Binary alloy on the three-layer bcc(100) film, with V₁, V₂, V₂″, ε_A and ε_B

The infinite three-layer bcc(100) film consists of the integer points (x, y, z) with x ≡ y ≡ z mod 2 and z = 0, 2 (type A) or 1 (type B), with metric R² = x² + y² + z². Each site has an occupation n = 0 or 1, and H = Σ V nᵢnⱼ, counting each pair once, with couplings labelled by symmetry class. A solute atom also costs ε_A on type A and ε_B on type B. A solute atom has n = 1, and a host atom n = 0.

class | R² | example | pairs per site
1 | 3 | (0,0,0) to (1,1,1), A–B | 8/3
2 | 4 | (0,0,0) to (2,0,0), A–A, Δz = 0 | 4/3
2″ | 4 | (0,0,0) to (0,0,2), A–A, Δz = ±2 | 1/3

Bound the least energy per site E₀ at each concentration θ from 0 to 1, for (V₁, V₂, V₂″, ε_A, ε_B) = (2, 1, 2, 0, 2), (5, 4, 4, 4, 0), (5, 3, 5, 0, 0), (5, 3, −2, 0, 0) and (8, −6, 5, 0, 0).

With spatial averages θ = ⟨n⟩ and P = ⟨nᵢnⱼ⟩, the energy per site is E = (8/3)V₁P₁ + (4/3)V₂P₂ + (1/3)V₂″P₂″ + (2/3)ε_A θ_A + (1/3)ε_B θ_B. An inequality that holds in every state of a small cluster can be averaged over all the cluster's symmetry images. That makes it a linear constraint on these moments in any configuration, periodic or not. Below, a, b, c, … are the values on a cluster's sites, in order, and brackets give the classes of their pairs. Coexisting domains of two structures attain the chord between their points (θ, E). Kanamori's method proves a chord to be E₀ by writing E minus the chord as a sum of nonnegative terms. Overall θ = (2θ_A + θ_B)/3.

For (2, 1, 2, 0, 2), E = (2/3)θ_B + (16/3)P₁ + (4/3)P₂ + (2/3)P₂″. A search of periodic cells suggests these structures, with moments (θ_A, θ_B, P₁, P₂, P₂″):
I: the pure host; (0, 0, 0, 0, 0); θ = 0, E = 0
II: solute atoms only where x + y + z ≡ 0 mod 4 (6-site cell); (1/2, 0, 0, 0, 0); θ = 1/3, E = 0
III: solute atoms on type A and host atoms on type B; (1, 0, 0, 1, 1); θ = 2/3, E = 2
IV: the pure solute; (1, 1, 1, 1, 1); θ = 1, E = 8

Chord I–II is exact, as E = (2/3)θ_B + (16/3)P₁ + (4/3)P₂ + (2/3)P₂″ ≥ 0.
On the pair a (0,0,0), b (0,0,2) [types AA; in class 2″], L₁ = ⟨(1−a)(1−b)⟩ = 1 − 2θ_A + P₂″ ≥ 0.
On the triangle a (0,0,0), b (2,0,0), c (1,1,1) [types AAB; ac, bc in class 1; ab in 2], the integer N = a+b+c has ⟨N⟩ = 2θ_A + θ_B and ⟨N²⟩ = 2θ_A + θ_B + 4P₁ + 2P₂, so (N−1)(N−2) ≥ 0 gives L₂ = 1 − 2θ_A − θ_B + 2P₁ + P₂ ≥ 0.
Chord II–III is exact, as E − (6θ − 2) = (2/3)L₁ + (4/3)L₂ + (8/3)P₁ ≥ 0.
On (0,0,0), (2,0,0) [types AA; in class 2], L₃ = ⟨(1−a)(1−b)⟩ = 1 − 2θ_A + P₂ ≥ 0.
On (0,0,0), (1,1,1) [types AB; in class 1], L₄ = ⟨(1−a)(1−b)⟩ = 1 − θ_A − θ_B + P₁ ≥ 0.
Chord III–IV is exact, as E − (18θ − 10) = (2/3)L₁ + (4/3)L₃ + (16/3)L₄ + (8/3)(1 − θ_A) ≥ 0.

The formation energies E − 8θ are −8/3 (II) and −10/3 (III). A linear program at fixed θ also bounds E₀, starting from the range that the one-site moments leave each term alone (Fréchet's inequalities). At the θ of II and III these already give E₀ ≥ 0 and 2, which they attain. The L add nothing there.

For (5, 4, 4, 4, 0), E = (8/3)θ_A + (40/3)P₁ + (16/3)P₂ + (4/3)P₂″. The candidates are:
I: θ = 0, E = 0
V: host atoms on type A and solute atoms on type B; (0, 1, 0, 0, 0); θ = 1/3, E = 0
VI: host atoms only where x + y + z ≡ 0 mod 4 (6-site cell); (1/2, 1, 1/2, 0, 0); θ = 2/3, E = 8
IV: θ = 1, E = 68/3

Chord I–V is exact, as E = (8/3)θ_A + (40/3)P₁ + (16/3)P₂ + (4/3)P₂″ ≥ 0.
Chord V–VI is exact, as E − (24θ − 8) = (16/3)L₂ + (8/3)L₄ + (4/3)P₂″ ≥ 0.
Chord VI–IV is exact, as E − (44θ − 64/3) = (4/3)L₁ + (16/3)L₃ + (40/3)L₄ + (4/3)(1 − θ_B) ≥ 0.
The formation energies E − (68/3)θ are −68/9 (V) and −64/9 (VI).

For (5, 3, 5, 0, 0), E = (40/3)P₁ + 4P₂ + (5/3)P₂″. The candidates are:
I: θ = 0, E = 0
V: θ = 1/3, E = 0
III: θ = 2/3, E = 17/3
IV: θ = 1, E = 19

Chord I–V is exact, as E = (40/3)P₁ + 4P₂ + (5/3)P₂″ ≥ 0.
On (0,0,0), (1,1,1), (0,0,2) [types ABA; ab, bc in 1; ac in 2″], (a+b+c−1)(a+b+c−2) ≥ 0 gives L₅ = 1 − 2θ_A − θ_B + 2P₁ + P₂″ ≥ 0.
Chord V–III is exact, as E − (17θ − 17/3) = 4L₂ + (5/3)L₅ + 2P₁ ≥ 0.
Chord III–IV is exact, as E − (40θ − 21) = (5/3)L₁ + 4L₃ + (40/3)L₄ + 2(1 − θ_A) ≥ 0.
The formation energies E − 19θ are −19/3 (V) and −7 (III).

For (5, 3, −2, 0, 0), E = (40/3)P₁ + 4P₂ − (2/3)P₂″. The candidates are:
I: θ = 0, E = 0
VII: solute atoms only where 2x + 2y + z ≡ 0, 2 mod 8 (6-site cell); (1/2, 0, 0, 0, 1/2); θ = 1/3, E = −1/3
III: θ = 2/3, E = 10/3
IV: θ = 1, E = 50/3

On the sites of L₁, L₆ = ⟨b(1−a)⟩ = θ_A − P₂″ ≥ 0.
Chord I–VII is exact, as E + θ = (2/3)L₆ + (1/3)θ_B + (40/3)P₁ + 4P₂ ≥ 0.
Chord VII–III is exact, as E − (11θ − 4) = 4L₂ + (2/3)L₆ + (1/3)θ_B + (16/3)P₁ ≥ 0.
Chord III–IV is exact, as E − (40θ − 70/3) = 4L₃ + (40/3)L₄ + (16/3)(1 − θ_A) + (2/3)(1 − P₂″) ≥ 0.
The formation energies E − (50/3)θ are −53/9 (VII) and −70/9 (III).

For (8, −6, 5, 0, 0), E = (64/3)P₁ − 8P₂ + (5/3)P₂″. The candidates are:
I: θ = 0, E = 0
VIII: solute atoms only where z ≡ 2 mod 4 (3-site cell); (1/2, 0, 0, 1/2, 0); θ = 1/3, E = −4
III: θ = 2/3, E = −19/3
IV: θ = 1, E = 15

On the sites of L₃, L₇ = ⟨b(1−a)⟩ = θ_A − P₂ ≥ 0.
Chord I–VIII is exact, as E + 12θ = 8L₇ + 4θ_B + (64/3)P₁ + (5/3)P₂″ ≥ 0.
Chord VIII–III is exact, as E − (−7θ − 5/3) = (5/3)L₁ + 8L₇ + (7/3)θ_B + (64/3)P₁ ≥ 0.
Chord III–IV is exact, as E − (64θ − 49) = (5/3)L₁ + (64/3)L₄ + 18(1 − θ_A) + 8(1 − P₂) ≥ 0.
The formation energies E − 15θ are −9 (VIII) and −49/3 (III).

The searches whose results were kept took 0.4 s.